Testing six moments of three qubits

X, Y, Z are Pauli matrices. Does any state have these means?
  (a) ⟨Z₃⟩ = −0.5, ⟨X₁X₂⟩ = 0.5, ⟨Y₂Y₃⟩ = −0.3, ⟨X₁X₂Z₃⟩ = −0.5, ⟨Y₁Y₂X₃⟩ = −0.8, ⟨Z₁Z₂X₃⟩ = 0.3
  (b) ⟨Z₃⟩ = 0.8, ⟨X₁X₂⟩ = 0.4, ⟨Y₂Y₃⟩ = 0.2, ⟨X₁X₂Z₃⟩ = 0.4, ⟨Y₁Y₂X₃⟩ = −0.4, ⟨Z₁Z₂X₃⟩ = 0
  (c) ⟨Z₃⟩ = 0.2, ⟨X₁X₂⟩ = 0, ⟨Y₂Y₃⟩ = 0.8, ⟨X₁X₂Z₃⟩ = −1, ⟨Y₁Y₂X₃⟩ = 0.4, ⟨Z₁Z₂X₃⟩ = −0.4
  (d) ⟨Z₃⟩ = 0, ⟨X₁X₂⟩ = −0.3, ⟨Y₂Y₃⟩ = 1, ⟨X₁X₂Z₃⟩ = 0.4, ⟨Y₁Y₂X₃⟩ = −0.5, ⟨Z₁Z₂X₃⟩ = −0.2

(a) For A = x₁·iY₁Z₂ + x₂·X₁X₃ + x₃·X₂X₃ + x₄·Z₂Z₃ + x₅·iX₂Y₃ with real x, every state has ⟨A†A⟩ = xᵀMx ≥ 0. Here Mᵢⱼ is the real part of ⟨Oᵢ†Oⱼ⟩, for the operators O in A:
  M₁₁ = 1; M₁₂ = −⟨Z₁Z₂X₃⟩; M₁₃ = ⟨Y₁Y₂X₃⟩; M₁₄ = 0; M₁₅ = 0
  M₂₂ = 1; M₂₃ = ⟨X₁X₂⟩; M₂₄ = 0; M₂₅ = −⟨X₁X₂Z₃⟩
  M₃₃ = 1; M₃₄ = −⟨Y₂Y₃⟩; M₃₅ = −⟨Z₃⟩
  M₄₄ = 1; M₄₅ = 0
  M₅₅ = 1
With the given numbers, M = [[1, −0.3, −0.8, 0, 0], [−0.3, 1, 0.5, 0, 0.5], [−0.8, 0.5, 1, 0.3, 0.5], [0, 0, 0.3, 1, 0], [0, 0.5, 0.5, 0, 1]]. No principal 2 × 2 minor is negative. Completing squares,
  10xᵀMx = (1/10)(3x₃ + 10x₄)² + (5/2)(x₂ + x₃ + 2x₅)² + (1/10)(10x₁ − 3x₂ − 8x₃)² + (1/20)(x₂ + 2x₃)² + (131/20)x₂².

No square has a negative coefficient, which proves nothing by itself. But the means are those of 2|↑↑↑⟩ + |↑↑↓⟩ − |↑↓↑⟩ + |↑↓↓⟩ + 2|↓↑↓⟩ + 3|↓↓↓⟩ (with Z = 1 on ↑), of squared norm 20.

(b) With the given numbers, M = [[1, 0, −0.4, 0, 0], [0, 1, 0.4, 0, −0.4], [−0.4, 0.4, 1, −0.2, −0.8], [0, 0, −0.2, 1, 0], [0, −0.4, −0.8, 0, 1]]. Completing squares,
  5xᵀMx = (1/5)(5x₁ − 2x₃)² + (1/5)(−x₃ + 5x₄)² + (x₂ + 2x₃ − 2x₅)² + 4x₂² + x₅².

The means pass, and are those of |↑↑↑⟩ − |↑↓↓⟩ + 2|↓↑↑⟩ + 2|↓↓↑⟩, of squared norm 10.

(c) With the given numbers, M = [[1, 0.4, 0.4, 0, 0], [0.4, 1, 0, 0, 1], [0.4, 0, 1, −0.8, −0.2], [0, 0, −0.8, 1, 0], [0, 1, −0.2, 0, 1]]. Completing squares,
  5xᵀMx = (1/5)(−4x₃ + 5x₄)² + (1/5)(5x₁ + 2x₂ + 2x₃)² + (1/25)(−4x₂ + 5x₃ − 5x₅)² + (1/100)(21x₂ + 20x₅)² − (17/20)x₂².

The squared forms are independent, so a negative coefficient makes xᵀMx negative for some x, and no state has these means. For example, A = iY₁Z₂ − 2X₁X₃ + 2iX₂Y₃ demands 9 + 4⟨Z₁Z₂X₃⟩ + 8⟨X₁X₂Z₃⟩ ≥ 0, but 9 + 4·(−0.4) + 8·(−1) = −0.6.

(d) With the given numbers, M = [[1, 0.2, −0.5, 0, 0], [0.2, 1, −0.3, 0, −0.4], [−0.5, −0.3, 1, −1, 0], [0, 0, −1, 1, 0], [0, −0.4, 0, 0, 1]]. Completing squares,
  10xᵀMx = 10(−x₃ + x₄)² + (2/5)(−2x₂ + 5x₅)² + (1/10)(10x₁ + 2x₂ − 5x₃)² + (1/2)(4x₂ − x₃)² − 3x₃².

No state has these means: A = iY₁Z₂ + 2X₂X₃ + 2Z₂Z₃ demands 9 + 4⟨Y₁Y₂X₃⟩ − 8⟨Y₂Y₃⟩ ≥ 0, but 9 + 4·(−0.5) − 8 = −1.